Weighted cluster bounds for the attractive Hubbard model on the stub chain at n = 1

Spin-½ electrons move on an infinite one-dimensional lattice with sites A, B and C in each cell. Each cell's bonds, with the far end's cell offset in brackets, are of two types:
  α (backbone): A–B, B–A(1), with t = 1
  β (stubs): A–C, with t = 0.5
Coordination numbers are 3 for A, 2 for B, and 1 for C.

  H = −Σ_bonds t T_ij + Σ_sites (U/2) q_i²,

with T_ij = Σ_σ (c†_iσ c_jσ + h.c.) and q_i = n_i − 1. Here U = −6. There is n = 1 electron per site, and e is the ground-state energy per site. How well do clusters of 2 to 8 sites, and stars, bound e from below?

Bounds are rounded outwards (lower ones down, upper ones up), and levels are rounded down unless marked “about”. Unless stated otherwise, gaps and percentages come from the printed numbers.

Single bonds. Sharing each site's terms equally among its bonds writes H as a sum of two-site operators h.
  α, 2 per cell (1 = A, 2 = B): h = −T_12 − q_1² − 1.5 q_2². Its covalent and even ionic singlets form [[0, −2], [−2, −2.5]]. With N = 0 to 4 electrons the lowest levels are −2.5, −1.25 − 0.25√17 ≥ −2.2808, −1.25 − 0.25√89 ≥ −3.6085, −1.25 − 0.25√17 ≥ −2.2808 and −2.5.
  β, 1 per cell (1 = A, 2 = C): h = −0.5 T_12 − q_1² − 3 q_2². Its covalent and even ionic singlets form [[0, −1], [−1, −4]]. The levels are −4, −2 − 0.5√5 ≥ −3.1181, −2 − √5 ≥ −4.2361, −2 − 0.5√5 ≥ −3.1181 and −4.
The minima add, so e ≥ [2 × (−3.6085) − 4.2361]/3 = −3.8177.

Stars. Give each site its own terms and half of each of its bonds. Its neighbours then enter through a single orbital 2, with hopping ½√(Σt²).
  A: Σt² = 2 × 1² + 0.5², so h = −0.75 T_12 − 3 q_1², with lowest levels −3, −1.5 − 0.75√5 ≥ −3.1771, −1.5 − 1.5√2 ≥ −3.6214, −1.5 − 0.75√5 ≥ −3.1771 and −3 for N = 0 to 4.
  B: Σt² = 2 × 1², so h = −√0.5 T_12 − 3 q_1², with lowest levels −3, −1.5 − 0.5√11 ≥ −3.1584, −1.5 − 0.5√17 ≥ −3.5616, −1.5 − 0.5√11 ≥ −3.1584 and −3 for N = 0 to 4.
  C: Σt² = 0.5², so h = −0.25 T_12 − 3 q_1², with lowest levels −3, −1.5 − 0.25√37 ≥ −3.0207, −1.5 − 0.5√10 ≥ −3.0812, −1.5 − 0.25√37 ≥ −3.0207 and −3 for N = 0 to 4.
So e ≥ [−3.6214 − 3.5616 − 3.0812]/3 = −3.4214.

Upper bounds come from trial states. Uncorrelated sites, filled at random so as to minimize just the on-site terms, have energy −3. A BCS state (on-site pair amplitudes up to 0.49) gives e ≤ −3.2418. Matrix-product states of bond dimension 16, 40 and 100 give e ≤ −3.2986, −3.3013 and −3.3017. A gap is the distance from a lower bound to −3.3017, relative to the energy −3 + 3.3017 = 0.3017 gained over the uncorrelated sites.

Anderson's clusters. Averaging a ground state over the lattice's symmetries keeps its energy and gives equivalent terms equal means. So if a cluster operator h has the same total coefficient, for each type of term, as one cell of H, then 3e = ⟨h⟩, which is at least the lowest level λ of h over all sectors of particle number and Sᶻ. Particle–hole symmetry makes a chemical potential unnecessary. A cluster's means refer to the lowest state of h, or to a mixture if there are several. The table gives the lower bound on e when each total is shared equally, and when the shares are optimized. Sites are named by position, so B1 is site B of cell 1.
row | sites | shape | bonds | largest sector | equal weights | optimized | gap | seconds
(a) | A0 B0 C0 | path | 1α 1β | 9 | −3.6805 | −3.6805 | 126% | <0.1
(b) | B0 A1 B1 C1 | star | 2α 1β | 36 | −3.4060 | −3.4060 | 35% | <0.1
(c) | A0 B0 A1 B1 C1 | tree | 3α 1β | 100 | −3.4221 | −3.3457 | 15% | 0.2
(d) | A0 B0 A1 B1 C1 A2 | tree | 4α 1β | 400 | −3.4017 | −3.3250 | 7.7% | 0.3
(e) | A0 B0 A1 B1 C1 A2 B2 | tree | 5α 1β | 1225 | −3.3870 | −3.3192 | 5.8% | 2
(f) | B0 A1 B1 C1 A2 B2 C2 | tree | 4α 2β | 1225 | −3.3640 | −3.3196 | 5.9% | 0.8
(g) | B0 A1 B1 A2 B2 C2 A3 B3 | tree | 6α 1β | 4900 | −3.3668 | −3.3154 | 4.5% | 8
With equal weights (c) and (g) each lose to some smaller cluster. Optimized, (c) with 5 sites beats every equal-weight row.

Number the sites as listed, from 1. Row (c) has bonds α 12 23 34, β 35. Its optimized weights round to
  h = −0.38 T_12 − T_23 − 0.62 T_34 − 0.5 T_35 + 0.11 q_1² − 3.11 q_3² − 2.52 q_2² − 0.48 q_4² − 3 q_5².
With 0, 1, 2, … electrons the lowest levels are about −9.00, −9.17, −9.90, −10.033, −10.037, −10.033, −10.037, −10.033, −9.90, −9.17, −9.00. The proved minimum gives e ≥ −10.0370/3 ≥ −3.3457.

Row (d) has bonds α 12 23 34 46, β 35. Its optimized weights round to
  h = −0.47(T_12 + T_46)/2 − 1.53(T_23 + T_34)/2 − 0.5 T_35 + 0.03(q_1² + q_6²)/2 − 3.03 q_3² − 3(q_2² + q_4²)/2 − 3 q_5².
The levels are about −9.00, −9.06, −9.80, −9.85, −9.952, −9.963, −9.975, −9.963, −9.952, −9.85, −9.80, −9.06, −9.00. The proved minimum gives e ≥ −9.9748/3 ≥ −3.3250.

Row (e) has bonds α 12 23 34 46 67, β 35. In its certificate, h is the sum over rows of the coefficient times the average of the operators.
operators | equal share | mean at equal shares (uncertified) | optimized coefficient, rounded
T_ij on α bonds, total −2:
  T_12 | 1/5 | 1.16 | −0.18
  T_23 | 1/5 | 0.59 | −0.62
  T_34 | 1/5 | 0.82 | −0.73
  T_46 | 1/5 | 0.76 | −0.37
  T_67 | 1/5 | 1.06 | −0.1
q_i² on A, total −3:
  q_1² | 1/3 | 0.89 | 0.04
  q_3² | 1/3 | 0.85 | −2.57
  q_6² | 1/3 | 0.85 | −0.47
q_i² on B, total −3:
  q_2² | 1/3 | 0.85 | −1.16
  q_4² | 1/3 | 0.86 | −1.79
  q_7² | 1/3 | 0.90 | −0.05
The terms that leave no choice add −0.5 T_35 − 3 q_5².
The levels are about −9.00, −9.07, −9.72, −9.79, −9.910, −9.954, −9.958, −9.954, −9.958, −9.954, −9.910, −9.79, −9.72, −9.07, −9.00. The proved minimum gives e ≥ −9.9576/3 = −3.3192. Equal weights let ⟨T_12⟩ exceed ⟨T_23⟩ by 0.57, and the optimum brings both to about 0.81.

Reweighting (e) gains 0.0678, or 79% of its gap at equal weights. By the unrounded bounds of separate runs, reweighting only q_i² gives 24% of that gain and only T_ij gives 16%.

The gap 0.0175 of (e) splits among the terms of H by the difference of their uncertified means:
term | coefficient per site | mean in the bound | in the best trial state | part of the gap
T_ij on α bonds | −2/3 | 0.80583 | 0.75635 | 0.0330
T_ij on β bonds | −1/6 | 0.35027 | 0.30300 | 0.0079
q_i² on A | −1 | 0.86530 | 0.87552 | −0.0102
q_i² on B | −1 | 0.87520 | 0.88476 | −0.0096
q_i² on C | −1 | 0.98306 | 0.98679 | −0.0037
These approximate parts add up to 0.0174.

Result: −3.3154 ≤ e ≤ −3.3017, a gap of 4.5%. The lower bound comes from row (g), by a separate certificate that is not shown. The best mean-field energy found, −3.2418, is too high by 0.0599 to 0.0736.